Blume–Capel model on the breathing pyrochlore lattice, with J₁, J₂, J₃, J₄, J₄′ and D

The infinite breathing pyrochlore lattice has sites (0,0,0), (2,2,0), (2,0,2), (0,2,2), repeated with periods (5,5,0), (5,0,5) and (0,5,5), with metric R² = x² + y² + z². Each site has a spin S = 0 or ±1, and H = Σ J SᵢSⱼ + Σ D Sᵢ², counting each pair once, with couplings labelled by symmetry class.

class | R² | example | pairs per site
1 | 8 | (0,0,0) to (2,2,0) | 3/2
2 | 18 | (−3,−3,0) to (0,0,0) | 3/2
3 | 38 | (0,0,0) to (5,−3,2) | 6
4 | 50 | (0,0,0) to (−5,5,0) | 3
4′ | 50 | (0,0,0) to (5,5,0) | 3

Bound the ground-state energy per site, E₀, for (J₁, J₂, J₃, J₄, J₄′, D) = (3, 2, 1, −1, 3, 1), (3, 1, 1, −1, −1, 1), (8, 7, 3, 8, −7, 3) and (6, 1, 1, 1, 1, 1).

With spatial averages Q = ⟨S²⟩ and C = ⟨SᵢSⱼ⟩, the energy per site is E = (3/2)J₁C₁ + (3/2)J₂C₂ + 6J₃C₃ + 3J₄C₄ + 3J₄′C₄′ + DQ. An inequality that holds in every state of a small cluster can be averaged over all the cluster's symmetry images. That makes it a linear constraint on these moments in any configuration, periodic or not. Below, a, b, c, … are the values on a cluster's sites, in order, and brackets give the classes of their pairs. Each step adds a constraint that the last optimum violates, and minimizes E again. The steps were picked from a wider search, with the final certificate known.

For (3, 2, 1, −1, 3, 1), E = Q + (9/2)C₁ + 3C₂ + 6C₃ − 3C₄ + 9C₄′. Term by term, E ≥ −51/2 at the moments (Q, C₁, C₂, C₃, C₄, C₄′) = (0, −1, −1, −1, 1, −1).
On the pair a (0,0,0), b (−5,5,0) [in class 4], the integer N = a−b has ⟨N⟩ = 0 and ⟨N²⟩ = 2Q − 2C₄, so N(N−1) ≥ 0 gives L₁ = Q − C₄ ≥ 0. It was −1 at the last optimum; now linear programming gives E ≥ −49/2 at (1, −1, −1, −1, 1, −1).
On the triangle a (0,0,0), b (5,5,0), c (2,0,2) [ac in class 1; bc in 3; ab in 4′], ab + ac + bc ≥ −1 in all 3³ states, so L₂ = 1 + C₁ + C₃ + C₄′ ≥ 0. It was −2; now E ≥ −31/2 at (1, 1, −1, −1, 1, −1).
On (5,−5,0), (0,0,0), (2,0,2) [bc in 1; ac in 3; ab in 4], −ab + ac − bc ≥ −1 in all 3³ states, so L₃ = 1 − C₁ + C₃ − C₄ ≥ 0. It was −2; now E ≥ −14 at (1, 0, −1, 0, 1, −1).
On (−3,−3,0), (0,0,0), (2,2,0) [bc in 1; ab in 2; ac in 4′], ab + ac + bc ≥ −1 in all 3³ states, so L₄ = 1 + C₁ + C₂ + C₄′ ≥ 0. It was −1; now E ≥ −45/4 at (0, 1/2, −1/2, −1/2, 0, −1).
On (0,0,0), (5,5,0) [in class 4′], a² + ab ≥ 0 in all 3² states, so L₅ = Q + C₄′ ≥ 0. It was −1; now E ≥ −11 at (1, 0, 0, 0, 1, −1).
The certificate is E + 11 = (3/4)L₁ + (15/4)L₂ + (9/4)L₃ + 3L₄ + (1/4)L₅ + 2(1 + C₄′), in which no term is negative. From above, a search of periodic cells suggests S = −1 at (−3,−3,0), (0,0,0), (−8,2,0), (−5,5,0), (2,0,2), (0,2,2), (7,5,2), (5,7,2), (0,−5,5), (2,−3,5), (−5,0,5), (−3,2,5), (0,−3,7), (−3,0,7), (5,2,7), (2,5,7); otherwise S = +1, with periods (10,10,0), (10,0,10), (0,10,10) (32-site cell). Per cell SᵢSⱼ sums to 0 over 48, 0 over 48, 0 over 192, 96 over 96 and −96 over 96 pairs, which matches the optimum, so E₀ = −11.
Relative to the ordering energy (a uniformly random configuration’s energy minus this one’s), 2/3 + 11 = 35/3, the gap went 124%, 116%, 39%, 26%, 2.1%, 0, and dropping one constraint reopens it to 64% (L₂), 39% (L₃), 26% (L₄) or 2.1% (L₅). Dropping just L₁ costs nothing. For general couplings the multipliers are (3J₁ − 3J₂ − 12J₃ − 12J₄)/4 on L₁, (3J₁ − 3J₂ + 12J₃)/4 on L₂, (3J₂ + 12J₃ − 3J₁)/4 on L₃, 3J₂/2 on L₄, (3J₂ + 12J₃ + 12J₄ + 4D − 3J₁)/4 on L₅ and (6J₄′ − 3J₂ − 12J₃ − 6J₄ − 2D)/2 on (1 + C₄′). Varying D alone, the proof holds for 3/4 ≤ D ≤ 3.

For (3, 1, 1, −1, −1, 1), E = Q + (9/2)C₁ + (3/2)C₂ + 6C₃ − 3C₄ − 3C₄′. With L₁ to L₅, E ≥ −17 at (1, −1, −1, −1, 1, 1).
On (−5,2,−3), (0,0,0), (−3,5,2) [all pairs in class 3], ab + ac + bc ≥ −1 in all 3³ states, so L₆ = 1 + 3C₃ ≥ 0. It was −2; now E ≥ −13 at (1, −1, −1, −1/3, 1, 1).
On (0,0,0), (2,2,0), (2,0,2) [all pairs in class 1], ab + ac + bc ≥ −1 in all 3³ states, so L₇ = 1 + 3C₁ ≥ 0. It was −2; now E ≥ −10 at (1, −1/3, −1, −1/3, 1, 1).
On (−3,0,−3), (0,0,0), (−5,5,0) [ab in 2; ac in 3; bc in 4], ab − ac − bc ≥ −1 in all 3³ states, so L₈ = 1 + C₂ − C₃ − C₄ ≥ 0. It was −2/3; now E ≥ −9 at (1, −1/3, −1/3, −1/3, 1, 1).
The certificate is E + 9 = L₁ + (5/2)L₆ + (3/2)L₇ + (3/2)L₈ + (1/2)(1 − C₄) + 3(1 − C₄′). Take S = −1 where x ≡ 2 mod 5; otherwise S = +1 (4-site cell). Per cell SᵢSⱼ sums to −2 over 6, −2 over 6, −8 over 24, 12 over 12 and 12 over 12 pairs, which matches the optimum, so E₀ = −9.
Relative to the ordering energy, 2/3 + 9 = 29/3, the gap went 83%, 41%, 10%, 0, and dropping one constraint reopens it to 10% (L₁), 38% (L₆), 31% (L₇) or 10% (L₈). As Q = 1 + L₁ − (1 − C₄), and Q ≤ 1 always, any configuration within ε of E₀ has 1 − 2ε ≤ Q ≤ 1.

For (8, 7, 3, 8, −7, 3), E = 3Q + 12C₁ + (21/2)C₂ + 18C₃ + 24C₄ − 21C₄′. With L₁ to L₈, E ≥ −131/2 at (0, −1/3, −1, −1/3, −1, 1).
On the sites of L₅, (a−b)(a−b−1) ≥ 0 gives L₉ = Q − C₄′ ≥ 0. It was −1; now E ≥ −125/2 at (1, −1/3, −1, −1/3, −1, 1).
On (5,−5,0), (0,0,0), (5,0,5) [ab in 4; ac, bc in 4′], (a+b−2c)(a+b−2c−1) ≥ 0 gives L₁₀ = 3Q + C₄ − 4C₄′ ≥ 0. It was −2; now E ≥ −52 at (1, −1/3, −1, −1/3, −1, 1/2).
On (0,0,0), (−5,5,0), (−5,0,5) [all pairs in class 4], ab + ac + bc ≥ −1 in all 3³ states, so L₁₁ = 1 + 3C₄ ≥ 0. It was −2; now E ≥ −79/2 at (1, −1/3, −1, −1/3, −1/3, 2/3).
On (−3,0,−3), (−3,−3,0), (0,0,0) [all pairs in class 2], ab + ac + bc ≥ −1 in all 3³ states, so L₁₂ = 1 + 3C₂ ≥ 0. It was −2; now E ≥ −65/2 at (1, −1/3, −1/3, −1/3, −1/3, 2/3).
On the regular tetrahedron a (0,0,0), b (5,5,0), c (5,0,5), d (0,5,5) [bc, bd, cd in 4; ab, ac, ad in 4′], 2a² − 2ab − 2ac − 2ad + bc + bd + cd ≥ −1 in all 3⁴ states, so L₁₃ = 1 + 2Q + 3C₄ − 6C₄′ ≥ 0. It was −2; now E ≥ −51/2 at (1, −1/3, −1/3, −1/3, −1/3, 1/3).
On a (0,−3,−3), b (5,−5,0), c (0,0,0), d (5,−3,2), e (2,0,2), add these lines, whose means follow the arrows:
  bd + ce → 2C₁
  ac + de → 2C₂
  ab + ae + be + cd → 4C₃
  ad + bc → 2C₄
Over 3⁵ states the least sum is −2, so L₁₄ = 1 + C₁ + C₂ + 2C₃ + C₄ ≥ 0. It was −2/3; now E ≥ −39/2 at (1, −1/3, −1/3, 0, −1/3, 1/3).
The certificate is E + 39/2 = L₇ + (3/2)L₁₁ + (1/2)L₁₂ + (7/2)L₁₃ + 9L₁₄ + 4(1 − Q). Take S = −1 at (0,2,−8), (2,5,−3), (0,7,−3), (0,0,0), (−8,2,0), (−3,7,0), (2,0,2), (0,5,5); otherwise S = +1, with periods (5,0,5), (5,10,−5), (−5,10,5) (16-site cell). Per cell SᵢSⱼ sums to −8 over 24, −8 over 24, 0 over 96, −16 over 48 and 16 over 48 pairs, which matches the optimum, so E₀ = −39/2.
Relative to the ordering energy, 2 + 39/2 = 43/2, the gap went 214%, 200%, 151%, 93%, 60%, 28%, 0, and dropping one constraint reopens it to 9.3% (L₇), 14% (L₁₁), 4.7% (L₁₂), 33% (L₁₃) or 28% (L₁₄). The simpler choice of S = −1 where x ≡ 2 mod 5; otherwise S = +1 (4-site cell) has moments (1, −1/3, −1/3, −1/3, 1, 1), so the certificate's nonzero terms are L₁₁ = 4 and L₁₄ = 2/3, and it lies (3/2)·4 + 9·(2/3) = 12 above the lower bound.

For (6, 1, 1, 1, 1, 1), E = Q + 9C₁ + (3/2)C₂ + 6C₃ + 3C₄ + 3C₄′. With L₁ to L₁₄, E ≥ −37/6 at (1/3, −1/3, 1/3, −1/3, −1/3, −1/3).
On the sites of L₁₀, a² + b² + 2c² + 2ab + 3ac + 3bc ≥ 0 in all 3³ states, so L₁₅ = 2Q + C₄ + 3C₄′ ≥ 0. It was −2/3; now E ≥ −35/6 at (2/3, −1/3, 1/3, −1/3, −1/3, −1/3).
On the sites of L₁₃, b² + c² + d² + ab + ac + ad + 2bc + 2bd + 2cd ≥ 0 in all 3⁴ states, so L₁₆ = Q + 2C₄ + C₄′ ≥ 0. It was −1/3; now E ≥ −101/18 at (5/9, −1/3, 1/9, −1/3, −1/9, −1/3).
On a (−3,−3,0), b (0,0,0), c (2,2,0), d (2,0,2), e (0,2,2), add:
  bc + bd + be + cd + ce + de → 6C₁
  ab → C₂
  ad + ae → 2C₃
  ac → C₄′
Over 3⁵ states the least sum is −2, so L₁₇ = 2 + 6C₁ + C₂ + 2C₃ + C₄′ ≥ 0. It was −8/9; now E ≥ −9/2 at (1, −1/3, 1, −1/3, −1/3, −1/3).
The certificate is E + 9/2 = L₆ + (3/2)L₁₆ + (3/2)L₁₇ + (1/2)(1 − Q). Take S = −1 where y ≡ 0, 7 mod 10; otherwise S = +1 (8-site cell). Per cell SᵢSⱼ sums to −4 over 12, 12 over 12, −16 over 48, −8 over 24 and −8 over 24 pairs, which matches the optimum, so E₀ = −9/2.
Relative to the ordering energy, 2/3 + 9/2 = 31/6, the gap went 32%, 26%, 22%, 0, and dropping one constraint reopens it to 21% (L₆), 6.5% (L₁₆) or 22% (L₁₇). The simpler choice of S = 0 everywhere has moments (0, 0, 0, 0, 0, 0), so the certificate's nonzero terms are L₆ = 1, L₁₇ = 2 and 1 − Q = 1, and it lies 1 + (3/2)·2 + (1/2)·1 = 9/2 above the lower bound.

The searches whose results were kept took 0.3 s.